The saturation field of the Hubbard model on the tetragonal lattice

Spin-½ electrons move on an infinite three-dimensional lattice. The bond vectors, in the lattice basis, are of two types:
  α (in the layers): (1,0,0), (0,1,0), with t = 1
  β (between layers): (0,0,1), with t = 0.3
Each site has six bonds.

  H = −Σ_bonds t T_ij + Σ_sites (U/2) q_i²,

with T_ij = Σ_σ (c†_iσ c_jσ + h.c.) and q_i = n_i − 1. Here U = 4. There is n = 1 electron per site. A field adds −ω times the total Sᶻ. What is the least ω = ω_c at which the state with all spins up is a ground state?

Bounds are rounded outwards (lower ones down, upper ones up), and Lanczos's values of Δ up. Percentages come from the printed bounds.

A lower bound on ω_c. The polarized state cannot hop, and is an eigenstate of H with energy 0 per site. If one flipped spin changes H by Δ, a dilute gas of them wins for ω < −Δ. Apply S⁻_i, summed over the cells R with phase exp(ik·R) at k = (π, π, π). Lanczos's recursion from this state has the diagonal elements 0, 4, 4, 4, 4 and squared couplings 16.72, 114481/5225, ≈19.264, ≈22.276. Numbers marked ≈ are rounded from exact fractions, which the later steps use. Two vectors give Δ = 2 − √(4 + 16.72) ≤ −2.5519, and further ones −3.5729, −4.0333 and −4.3246.
A larger basis has every configuration, up to translation, that H reaches in a few steps from a flip within one site. With 129 of them, the lowest Δ is about 0.000 at k = (0, 0, 0), −0.089 at (0, 0, π/2), −0.176 at (0, 0, π), −1.656 at (0, π, 0), −1.949 at (0, π, π), −3.920 at (π, π, 0) and −4.387 at (π, π, π). At k = (π, π, π) the proved bounds are:
steps | configurations | ω_c is at least
1 | 7 | 2.5519
2 | 25 | 3.5786
3 | 63 | 4.0849
4 | 129 | 4.3870
6 | 377 | 4.7174
8 | 833 | 4.8826
The flip can also fall apart. A hole at k = (π, π, π) changes H by at most −2.6000, and a distant down electron at k = (0, 0, 0) by at most −2.6000, so ω_c ≥ 5.2, which is better.

An upper bound. Spread the terms of one cell of H − ωSᶻ over equivalent places in a cluster operator h, or in several (I, II, …). The whole is then a positive sum of symmetric copies of these, so if all spins up is lowest in each, it is an exact ground state. The table has the least ω for which this was proved, with each type of term's total shared equally and with the shares optimized. In equal sharing, each of several clusters counts once for every symmetric copy that it has per cell. Sites are named by position, so 100 is the site at (1,0,0).
row | sites | bonds | equal weights | optimized | excess over 5.2 | seconds
(a) | 000 010; 000 001 | 1α; 1β | 10.166 | 7.415 | 43% | 0.5
(b) | 000 001 010 | 1α 1β | 10.265 | 6.873 | 32% | 0.1
(c) | 000 001 010 011 | 2α 2β | 6.762 | 6.762 | 30% | <0.1
(d) | 000 001 010 100 | 2α 1β | 9.265 | 6.497 | 25% | 0.1
(e) | 000 001 010 100 110 | 4α 1β | 7.478 | 6.302 | 21% | 0.3
(f) | 001 010 011 021 111 | 3α 1β | 9.467 | 6.279 | 21% | 0.2
(g) | 000 001 010 011 100 110 | 5α 2β | 7.125 | 6.175 | 19% | 1
(h) | 011 101 110 111 121 211 | 4α 1β | 9.975 | 6.127 | 18% | 0.8
(i) | 001 010 011 021 101 111 121 | 7α 1β | 7.180 | 6.045 | 16% | 3
(j) | 011 101 110 111 112 121 211 | 4α 2β | 11.740 | 6.028 | 16% | 3

Row (a), with sites numbered from 1 as listed, has bonds α 12 in I and β 12 in II. At ω = 7.42, take
  h on I = −2 T_12 + 1.739(q_1² + q_2²)/2 − 6.451(Sᶻ_1 + Sᶻ_2)/2.
  h on II = −0.3 T_12 + 0.261(q_1² + q_2²)/2 − 0.969(Sᶻ_1 + Sᶻ_2)/2.
All spins up has −3.2255 and −0.4845. With Sᶻ lower by ½, 1, 3/2, … the lowest levels exceed that by about 0.48, 0.002, 3.71, 6.45 on I; 0.07, 0.001, 0.56, 0.97 on II. So ω_c ≤ 7.42. The table's 7.415 has a separate certificate, not shown, with less rounded coefficients.

Row (b) has bonds α 13, β 12. At ω = 6.88, take
  h = −2 T_13 − 0.3 T_12 + 1.314 q_1² − 0.098 q_2² + 0.784 q_3² − 3.439 Sᶻ_1 − 0.334 Sᶻ_2 − 3.107 Sᶻ_3.
All spins up has −3.44. The levels exceed that by about 0.0009, 0.002, 0.19, 0.49, 4.27, 6.88. So ω_c ≤ 6.88. The table's 6.873 has a separate certificate.

Row (g) has bonds α 13 15 24 36 56, β 12 34. At ω = 6.18, take
  h = −0.716 T_13 − 1.008(T_15 + T_36)/2 + 0.04 T_24 − 0.316 T_56 − 0.3(T_12 + T_34)/2 + 1.337(q_1² + q_3²)/2 − 0.007(q_2² + q_4²)/2 + 0.67(q_5² + q_6²)/2 − 3.704(Sᶻ_1 + Sᶻ_3)/2 − 0.222(Sᶻ_2 + Sᶻ_4)/2 − 2.254(Sᶻ_5 + Sᶻ_6)/2.
All spins up has −3.09. The levels exceed that by about 0.001, 0.0009, 0.002, 0.006, 0.15, 0.27, 1.08, 1.53, 2.48, 3.02, 4.86, 6.18. So ω_c ≤ 6.18. The table's 6.175 has a separate certificate.

Row (h) has bonds α 14 24 45 46, β 34. At ω = 6.13, take
  h = −2(T_14 + T_24 + T_45 + T_46)/4 − 0.3 T_34 + 0.69(q_1² + q_2² + q_5² + q_6²)/4 + 0.078 q_3² + 1.232 q_4² − 2.682(Sᶻ_1 + Sᶻ_2 + Sᶻ_5 + Sᶻ_6)/4 − 0.384 Sᶻ_3 − 3.064 Sᶻ_4.
All spins up has −3.065. The levels exceed that by about 0.07, 0.0006, 0.26, 0.42, 0.83, 1.03, 1.46, 1.65, 2.10, 2.28, 4.85, 6.13. So ω_c ≤ 6.13. The table's 6.127 has a separate certificate.

Row (j) is best, and equal weights reach only 6.762. Result: 5.2 ≤ ω_c ≤ 6.028. So no larger complex can lie more than 0.828 per flip below the best of the trial states. The upper bound comes from row (j), by a separate certificate that is not shown.